A ring of 23 squares around 1/3 of a flux quantum

A · · · · ·
B C D E F G
H I ○ J K ·
L M ○ ○ N ·
O P ○ ○ Q ·
R S T U V W

A flux f = 1/3 threads the hole ○, and the lettered unit squares are field-free, with Neumann walls. Bound the lowest eigenvalue λ₁ of the continuum magnetic Laplacian.

Bounds, including those on the difference between two levels, are rounded outwards (lower ones down, upper ones up). Gaps and that difference come from the printed bounds.

For an upper bound, let ψ have constant modulus, and let its phase change only across the strips from the hole to the outside: D, N, Q, T and U of length 1; EJ, HI, JK, LM and OP of length 2. They cross at right angles in J, and add like resistors, to Σ1/length = 15/2, so λ₁ ≤ (2π/3)²/(23×15/2) ≤ 0.0255.

From below, split ψ into its means on the squares and a remainder, which costs at least π². That gives 1/λ₁ ≤ 1/a + 1/π², where a is the lowest level of the squares' graph Laplacian, with the phase 2π/3 on ST. Less 0.0162, that matrix has these Gaussian pivots:

square | neighbours | diagonal | pivot
A | B | 0.9838 | 0.984
B | A C H | 2.9838 | 1.967
C | B D I | 2.9838 | 2.475
D | C E | 1.9838 | 1.580
E | D F J | 2.9838 | 2.351
F | E G K | 2.9838 | 2.558
G | F | 0.9838 | 0.593
H | B I L | 2.9838 | 2.335
I | C H M | 2.9838 | 1.744
J | E K | 1.9838 | 1.421
K | F J N | 2.9838 | 1.166
L | H M O | 2.9838 | 2.367
M | I L P | 2.9838 | 1.633
N | K Q | 1.9838 | 1.101
O | L P R | 2.9838 | 2.356
P | M O S | 2.9838 | 1.580
Q | N V | 1.9838 | 1.056
R | O S | 1.9838 | 1.341
S | P R T | 2.9838 | 0.934
T | S U | 1.9838 | 0.913
U | T V | 1.9838 | 0.889
V | Q U W | 2.9838 | 1.017
W | V | 0.9838 | 9.1×10⁻⁵

All 23 are positive, so a > 0.0162 and λ₁ ≥ 0.0161. On Crouzeix–Raviart triangles of diameter h:

h | edges | Liu's bound | linear Ritz | gap/Ritz | time
1 | 156 | 0.0174 | 0.0206 | 16% | 10 ms
1/2 | 588 | 0.0182 | 0.0195 | 6.7% | 30 ms
1/4 | 2280 | 0.01856 | 0.01907 | 2.7% | 50 ms
1/8 | 8976 | 0.01870 | 0.01891 | 1.1% | 0.3 s

Given Liu's bound on a higher level, Lehmann–Goerisch with quartic elements encloses two.

f | graph bound | given | λ₁ | λ₂ | strips' bound
1/16 | 0.000588 | λ₃ ≥ 0.199 | 0.0006832 to 0.0006833 | 0.1371 to 0.1372 | π²/11040 ≤ 0.000894
1/8 | 0.00234 | λ₃ ≥ 0.211 | 0.002725 to 0.002726 | 0.1252 to 0.1253 | π²/2760 ≤ 0.00358
1/4 | 0.00927 | λ₃ ≥ 0.242 | 0.01076 to 0.01078 | 0.09718 to 0.09720 | π²/690 ≤ 0.0144
1/3 | 0.0161 | λ₃ ≥ 0.261 | 0.01880 to 0.01881 | 0.07928 to 0.07930 | 8π²/3105 ≤ 0.0255
3/8 | 0.0200 | λ₃ ≥ 0.269 | 0.02342 to 0.02343 | 0.07112 to 0.07113 | 3π²/920 ≤ 0.0322
7/16 | 0.0260 | λ₃ ≥ 0.277 | 0.03037 to 0.03038 | 0.06071 to 0.06072 | 49π²/11040 ≤ 0.0439
1/2 | 0.0292 | λ₃ ≥ 0.28 | 0.03418 to 0.03420 | 0.05574 to 0.05575 | 2π²/345 ≤ 0.0573

At f = 1/2 they avoid crossing by 0.0215 to 0.0216, and the lower quartic state has these probabilities, in percent and uncertified:

8.0   ·   ·   ·   ·   ·
7.6 6.9 5.5 4.0 3.4 3.4
7.4 7.1   ○ 3.2 2.5   ·
6.9 6.8   ○   ○ 1.0   ·
6.2 5.8   ○   ○ 0.1   ·
5.7 4.7 2.7 0.9 0.1 0.1